Bound states of a network with five attractive vertices and two leads

The wires are AC, BD, BE, CE, DF, DG, GH of length 1; AB, CF, EH of length 2. Half-infinite leads start at B and E. A continuous ψ has the energy ∫ψ′² + Σαψ(vertex)², with α = −3 at F and H; α = −2 at A, C and G; α = 0 at D and E; α = 2 at B. Count the levels λ = −κ² below the continuum, and bound them.

Bounds on λ and κ are rounded outwards (lower ones down, upper ones up), and for the supersolution κ coth κℓ is rounded down and κ/sinh κℓ up. Percentages and factors come from the printed bounds, and are rounded up.

For given vertex values, named after the vertices, the least energy is approached with ψ linear on the wires and nearly constant on the leads:

−A²/2 + 9B²/2 + C²/2 + 3D² + 5E²/2 − 3F²/2 − 3H²/2 − AB − 2AC − 2BD − 2BE − 2CE − CF − 2DF − 2DG − EH − 2GH
= −(1/2)(A + B + 2C)² − (3/2)(F + C/3 + 2D/3)² − (3/2)(H + E/3 + 2G/3)² + (2/3)(G − 3D/2 + E/2)² + 5(B + C/5 − D/5 − E/5)² + (37/15)(C + 8D/37 − 12E/37)² + (137/74)(D + 35E/137)² + (263/137)E².

With three negative squares, there are exactly three negative levels.

Cutting every wire at its midpoint lowers all levels, and forcing ψ = 0 at a vertex's neighbours raises the lowest. Either way, each attractive vertex is left at the centre of a star, whose κ solves one equation.

vertex | cut star | pinned star
A | κ[tanh(κ/2) + tanh(κ)] = 2, κ ≤ 1.362 | κ[coth(κ) + coth(2κ)] = 2, κ ≥ 0.742
C | κ[2 tanh(κ/2) + tanh(κ)] = 2, κ ≤ 1.107 | unbound: Σ1/ℓ = 5/2 ≥ 2
F, H | κ[tanh(κ/2) + tanh(κ)] = 3, κ ≤ 1.803 | κ[coth(κ) + coth(2κ)] = 3, κ ≥ 1.4
G | κ[2 tanh(κ/2)] = 2, κ ≤ 1.544 | unbound: Σ1/ℓ = 2 ≥ 2

So −3.26 ≤ λ₁ ≤ −1.96.

For given vertex values, the least energy plus κ²∫ψ² is a quadratic form. Its matrix Q has the diagonal α + κ×(leads) + Σκ coth κℓ and the off-diagonals −κ/sinh κℓ. At κ = 1.61, (κ coth κℓ, κ/sinh κℓ) is (1.744, 0.671) for ℓ = 1; (1.615, 0.129) for ℓ = 2. Rounded down and applied to (1, 1, 1, 3, 1, 6, 11, 21), Q gives

A: 1.359×1 − 0.129×1 − 0.671×1 = 0.559
B: 8.713×1 − 0.129×1 − 0.671×(3 + 1) = 5.9
C: 3.103×1 − 0.671×(1 + 1) − 0.129×6 = 0.987
D: 5.232×3 − 0.671×(1 + 6 + 11) = 3.618
E: 6.713×1 − 0.671×(1 + 1) − 0.129×21 = 2.662
F: 0.359×6 − 0.129×1 − 0.671×3 = 0.012
G: 1.488×11 − 0.671×(3 + 21) = 0.264
H: 0.359×21 − 0.129×1 − 0.671×11 = 0.029

Such a positive vector with no negative row (a supersolution) makes Q positive semidefinite, so λ₁ ≥ −2.5921. In general Q has one negative pivot for each level below −κ². Take the pivots from A to H.

At κ = 1.599 they are 1.34, 8.66, 2.74, 5.15, 6.45, 0.245, 1.35, 0.00022, and at 1.598 the negative one is H's −0.0024, so −2.5569 ≤ λ₁ ≤ −2.5536.
At κ = 1.471 they are 1.11, 8.20, 2.29, 4.84, 5.93, −0.0024, 5.88, 0.040, and at 1.47 the negative ones are F's −0.0043 and H's −0.013, so −2.1639 ≤ λ₂ ≤ −2.1609.
At κ = 1.05 they are 0.425, 6.66, 0.078, 3.87, −5.86, 0.057, 0.229, −2.06, and at 1.049 the negative ones are E's −7.4, F's −0.019 and H's −1.8, so −1.1025 ≤ λ₃ ≤ −1.1004.

Against those upper bounds, κ² of the deepest cut stars overstates the binding energies by at most 28%, 51% and a factor of 2.2, and the supersolution, with κ set just above the numerical ground state's, overstates the first by at most 1.6%.